Bounds on the spin states of a linear trimer of face-sharing t₂g ions with five electrons

The cluster has nine orbitals and five electrons, with model parameters in eV:
- ions A, B and C: orbitals a, e and e′ at ε = 0; U = 2.5, J = 0.5
Each atom has Σ εᵢnᵢ + U Σ nᵢ↑nᵢ↓, plus Kanamori's (U − 5J/2)nᵢnⱼ − 2J Sᵢ·Sⱼ + J(c†ᵢ↑c†ᵢ↓cⱼ↓cⱼ↑ + h.c.) for each pair of its orbitals. The hopping −t Σσ (c†ᵢσ cⱼσ + h.c.) has t = 0.6 for A(a)–B(a) and B(a)–C(a); t = −0.15 for A(e)–B(e), A(e′)–B(e′), B(e)–C(e) and B(e′)–C(e′).

E(S) is this finite model's lowest energy with total spin S, measured from 2 eV, the rounded minimum without hopping. Which spin is lowest, and how much of the Hilbert space does a proof need?

Bounds are rounded outwards (lower ones down, upper ones up). Unless stated otherwise, differences and percentages come from the printed numbers.

Write n(s) for an atom with n electrons and spin s. The atomic multiplets used below are
- A, B and C: 0(0) at 0; 1(1/2) at 0; 2(1) at 1; 2(0) at 2; 3(3/2) at 3; 3(1/2) at 4.5 and 5.5

Sort the states of spin S into classes by the multiplet on each atom, merging classes that differ by a symmetry of the bond pattern. If a state's parts have lengths xₖ, then ⟨H⟩ ≥ Σ fₖxₖ² − 2Σ τₖₗxₖxₗ, where fₖ is class k's atomic energy and τₖₗ, for l < k, is the norm of the hopping between two classes. So this comparison matrix's lowest eigenvalue bounds E(S) from below. H also conserves the parity of the electron count in each of {A(a), B(a), C(a)}, {A(e), B(e), C(e)} and {A(e′), B(e′), C(e′)}, so each parity sector can have its own matrix, and E(S) is at least the least of their bounds. Numerically a lowest state lies in (even, even, odd) for S = 1/2, 3/2 and 5/2. There the matrix has 53 classes for S = 1/2, 29 classes for S = 3/2 and seven classes for S = 5/2, of which the table lists the main ones.

class | A B C | f | τ to earlier rows, S = 1/2 | τ to earlier rows, S = 3/2 | τ to earlier rows, S = 5/2 | x² at the bound, S = 1/2 | true weight
1 | 2(1) 1(1/2) 2(1) | 0 | – | – | – | 0.137 | 0.357
2 | 2(1) 2(1) 1(1/2) | 0 | 0.789 to 1 | 0.849 to 1 | 0.905 to 1 | 0.326 | 0.440
3 | 1(1/2) 3(3/2) 1(1/2) | 1 | 0.377 to 2 | 0.632 to 2 | 0.654 to 2 | 0.019 | 0.008
4 | 2(0) 2(1) 1(1/2) | 1 | 0.791 to 3 | 0.631 to 3 | no such state | 0.048 | 0.009
5 | 2(1) 1(1/2) 2(0) | 1 | 0.619 to 2, 0.334 to 4 | 0.619 to 2, 0.667 to 4 | no such state | 0.070 | 0.010
6 | 2(1) 2(0) 1(1/2) | 1 | 0.651 to 1, 0.429 to 5 | 0.722 to 1, 0.429 to 5 | no such state | 0.080 | 0.060
7 | 3(3/2) 1(1/2) 1(1/2) | 1 | 0.357 to 2, 0.592 to 6 | 0.618 to 2, 0.592 to 6 | 0.618 to 2 | 0.026 | 0.019
8 | 2(0) 2(0) 1(1/2) | 2 | 0.619 to 5 | no such state | no such state | 0.031 | 0.003
9 | 2(1) 3(3/2) 0(0) | 2 | 0.636 to 2 | 0.636 to 2 | 0.636 to 2 | 0.011 | 0.007
10 | 3(3/2) 0(0) 2(1) | 2 | 0.642 to 1, 0.618 to 7 | 0.648 to 1, 0.618 to 7 | 0.654 to 1, 0.618 to 7 | 0.006 | 0.014
11 | 1(1/2) 3(1/2) 1(1/2) | 2.5 | 0.741 to 2, 0.504 to 4, 0.627 to 6, 0.813 to 8 | 0.632 to 2, 0.580 to 4, 0.641 to 6 | no such state | 0.042 | 0.026
12 | 3(1/2) 1(1/2) 1(1/2) | 2.5 | 0.619 to 2, 0.619 to 4, 0.429 to 6, 0.701 to 8 | 0.505 to 2, 0.619 to 4, 0.429 to 6 | no such state | 0.047 | 0.013
13 | 1(1/2) 3(1/2) 1(1/2) | 3.5 | 0.751 to 2, 0.436 to 4, 0.396 to 6, 0.515 to 8 | 0.640 to 2, 0.503 to 4, 0.456 to 6 | no such state | 0.027 | 0.013
14 | 3(1/2) 1(1/2) 1(1/2) | 3.5 | 0.578 to 2, 0.357 to 4, 0.357 to 6, 0.444 to 8 | 0.472 to 2, 0.357 to 4, 0.357 to 6 | no such state | 0.023 | 0.007
the rest | … | … | … | … | … | 0.107 | 0.014

With their entries unrounded, the whole matrices' lowest eigenvalues are at least −2.253, −2.176 and −1.281. Next, keep all states below a cut in f. Alone they give an upper bound. Keeping their coupling to the rest, whose own block is replaced by floors from its comparison matrix, gives a lower bound. For S = 1/2 the cuts keep 162, 1026, 1671 and 1881 of 1890 states. The last row is a verified diagonalization, and the others took 21 s in all.

method | E(1/2) | E(3/2) | E(5/2)
classes by charge alone | ≥ −2.126 | ≥ −2.040 | ≥ −1.405
classes by multiplet | ≥ −2.403 | ≥ −2.356 | ≥ −1.405
classes by multiplet and parity | ≥ −2.253 | ≥ −2.176 | ≥ −1.281
cut at 1 eV | [−2.178, −0.788] | [−1.833, −0.849] | [−1.090, −0.905]
cut at 3 eV | [−1.260, −1.062] | [−1.172, −1.061] | [−1.021, −1.020]
cut at 6 eV | [−1.186, −1.175] | [−1.161, −1.153] | [−1.021, −1.020]
cut at 10 eV | [−1.185, −1.184] | [−1.161, −1.160] | [−1.021, −1.020]
all states | [−1.1842, −1.1841] | [−1.1608, −1.1607] | [−1.0202, −1.0201]

For S = 1/2 the multiplet bound in the sector shown misses the last row's upper end by 1.0689 eV, or 90% of |E(1/2)|, which measures the gain from hopping. Making the true state's couplings between classes all negative accounts for 0.3% of the unrounded slack; that part is interference around loops of classes. Finer classes needn't help: for S = 1/2 and 3/2, splitting the charge classes by multiplet lowers the bound. The ground state is a doublet, and the quartet is 23.3 to 23.5 meV higher. Given its upper bound, the rows down to the cut at 3 eV already exclude the other spins shown.

With every hopping scaled, the bound by multiplet and parity and a numerical eigenvector give these brackets.

factor | E(1/2) | E(3/2) | E(5/2) | width/|E(1/2)|
0.25 | [−0.288, −0.222] | [−0.315, −0.229] | [−0.261, −0.234] | 30%
0.5 | [−0.778, −0.494] | [−0.823, −0.496] | [−0.573, −0.484] | 57%
1.5 | [−4.055, −2.025] | [−3.712, −1.983] | [−2.042, −1.587] | 100%
2 | [−5.985, −2.956] | [−5.319, −2.897] | [−2.828, −2.174] | 102%